Temple's bound by hand for the lowest S level of charges −2, −1, +4 with masses 3, 1, 12

Particles 1, 2 and 3 have charges −2, −1, +4 and masses 3, 1, 12, and move in continuous space. With ħ = 1,
H = p₁²/6 + p₂²/2 + p₃²/24 − 8/r₁ − 4/r₂ + 2/r₁₂,
where r₁ and r₂ are measured from particle 3 and p₃ = −p₁ − p₂.
The S sector has L = 0 and even parity. Its continuum starts at E∞ = −76.8, the 1s energy of the pair (1, 3), whose reduced mass is 2.4. Enclose its lowest level E₁ with a single exponential, relative to the binding energy B = E∞ − E₁.

Bounds are rounded outwards (lower ones down, upper ones up). Gaps and the final percentages come from the printed numbers.

Removing the recoil. Particle 3's kinetic energy and a share of particle 1's attraction form a hydrogenic problem, so p₃²/24 − 1.6/r₁ ≥ −12 × 1.6²/2. That leaves an atom with a fixed centre:
H ≥ H′ = p₁²/6 + p₂²/2 − 6.4/r₁ − 4/r₂ + 2/r₁₂ − 15.36

The next level. Removing the positive term 2/r₁₂ lowers the first levels to −84.8 (1s1s), −78.8 (1s2s), −77.6888… (1s3s) and −77.3 (1s4s). On 1s1s, 1s2s and 1s3s, r₁₂ has the matrix D ≈ [0.3854, −0.1376, −0.05980; −0.1376, 1.503, −0.4620; −0.05980, −0.4620, 3.376], and by Cauchy–Schwarz 1/r₁₂ is at least the operator that is D⁻¹ on them and 0 elsewhere (Bazley's projection). Adding 2D⁻¹ to their energies gives [−79.3884, 0.5479, 0.1708; 0.5479, −77.3554, 0.2074; 0.1708, 0.2074, −77.0650], with eigenvalues −79.532, −77.393 and −76.883. 1s4s and the higher states stay put, so, rounding down, E₂ ≥ −77.4. With no level in between, (H − E₁)(H + 77.4) ≥ 0, which is Temple's E₁ ≥ ⟨H⟩ − σ²/(−77.4 − ⟨H⟩) for a state with ⟨H⟩ < −77.4 and variance σ².

An uncorrelated function. Take φ = exp(−19.2r₁ − 0.6r₂), with θᵢ the angle at particle i:
Hφ/φ = −76.995 − 3.35/r₂ + 2/r₁₂ − 0.96 cos θ₃.
Here ⟨1/r₂⟩ = 0.6, ⟨1/r₁₂⟩ = 35872/59895 and ⟨cos θ₃⟩ = 0, so ⟨H⟩ ≈ −76.9950 − 2.0100 + 1.1978 = −77.8072, which rounds up to −77.807. Also ⟨1/r₁₂²⟩ ≈ 0.71234, ⟨1/r₂²⟩ = 0.72, ⟨1/(r₂r₁₂)⟩ = 416/605, ⟨cos² θ₃⟩ = 1/3 and ⟨cos θ₃/r₁₂⟩ = 1024/59895. The covariances of 1/r₂, 1/r₁₂ and cos θ₃ are
[0.36000, 0.32825, 0; 0.32825, 0.35364, 0.017097; 0, 0.017097, 0.33333].
Weighted by the coefficients in Hφ/φ, the diagonal gives 4.040 + 1.415 + 0.307 and the cross terms −4.464, so σ² ≈ 1.298. Subtracting 1.298/0.407 gives −81.00 ≤ E₁ ≤ −77.807.

A correlated function. Take φ = exp(−19.2r₁ − 0.6r₂ − 0.1r₁₂):
Hφ/φ ≈ −77.0017 − 3.35/r₂ + 32/(15r₁₂) − 0.64 cos θ₁ − 0.06 cos θ₂ − 0.96 cos θ₃.
Here ⟨1/r₂⟩ ≈ 0.69976, ⟨1/r₁₂⟩ ≈ 0.69854, ⟨cos θ₁⟩ ≈ 0.031174, ⟨cos θ₂⟩ ≈ 0.99757 and ⟨cos θ₃⟩ ≈ 0.0051957, so ⟨H⟩ ≈ −77.0017 − 2.3442 + 1.4902 − 0.0200 − 0.0599 − 0.0050 = −77.9406, which rounds up to −77.94. The covariances of 1/r₂, 1/r₁₂, cos θ₁, cos θ₂ and cos θ₃ are
[0.488, 0.440, 0.0229, −0.00628, −3.27e-5; 0.440, 0.481, −1.94e-4, −0.00619, 0.0229; 0.0229, −1.94e-4, 0.333, −3.23e-4, −0.332; −0.00628, −0.00619, −3.23e-4, 2.92e-4, −3.27e-4; −3.27e-5, 0.0229, −0.332, −3.27e-4, 0.333].
Weighted by the coefficients in Hφ/φ, the diagonal gives 5.477 + 2.189 + 0.136 + 0.000001 + 0.307 and the cross terms −6.693, so σ² ≈ 1.42. Subtracting 1.42/0.54 gives −80.57 ≤ E₁ ≤ −77.94.

For scale, a separate calculation with 111 Hylleraas terms gives −78.7329 ≤ E₁ ≤ −78.7315, whose upper end gives B ≈ 1.93. These are several choices of exp(−αr₁ − βr₂ + γr₁₂), some tuned on a coarse grid:
choice | α, β, γ | E₁ ≤ | σ² | E₁ ≥ | gap/B
hydrogenic | 19.2, 48/13, 0 | −77.15 | 44.5 | none, as ⟨H⟩ > −77.4 | –
tuned for ⟨H⟩ at γ = 0 | 19.2, 2, 0 | −78.701 | 7.44 | −84.42 | 3.0
tuned for Temple at γ = 0 | 19.2, 0.6, 0 | −77.807 | 1.298 | −81.00 | 1.7
tuned for ⟨H⟩ | 19.2, 1.8, −0.15 | −78.71 | 6.89 | −83.97 | 2.7
tuned for Temple | 19.2, 0.6, −0.1 | −77.94 | 1.42 | −80.57 | 1.4
exact cusps | 19.2, 48/13, 1.5 | −77.9965 | 76.9 | −207 | 67

One more term, ψ = (1 + t f) exp(−19.2r₁ − 0.6r₂ − 0.1r₁₂), with t chosen for the lower bound:
f | t | E₁ ≤ | σ² | E₁ ≥ | gap/B
r₂ | 0.21 | −77.752 | 0.946 | −80.44 | 1.4
The table leaves out f = r₁₂, r₁₂², r₁r₂ cos θ₃, (r₁ − r₂)², r₁r₂, r₁, r₂² and (r₁₂ − r₂), each of which removes under 3% of the lower bound's error. For f = r₂, in Lehmann's form, E₁ ≥ −77.4 + ‖(H + 77.4)ψ‖²/⟨ψ|H + 77.4|ψ⟩ ≈ −77.4 − (1.709 + 2.541t + 1.828t²)/(0.5404 + 1.056t + 0.07433t²), which at t = 0.21 is at least −80.44.

Measured from −78.7315, that function's upper bound is 51% of B higher and its lower bound 89% lower, against 310% without repulsion. Bazley's small matrix itself gives E₁ ≥ −79.54, which is 42% lower, and so beats every Temple bound from these one- and two-term functions.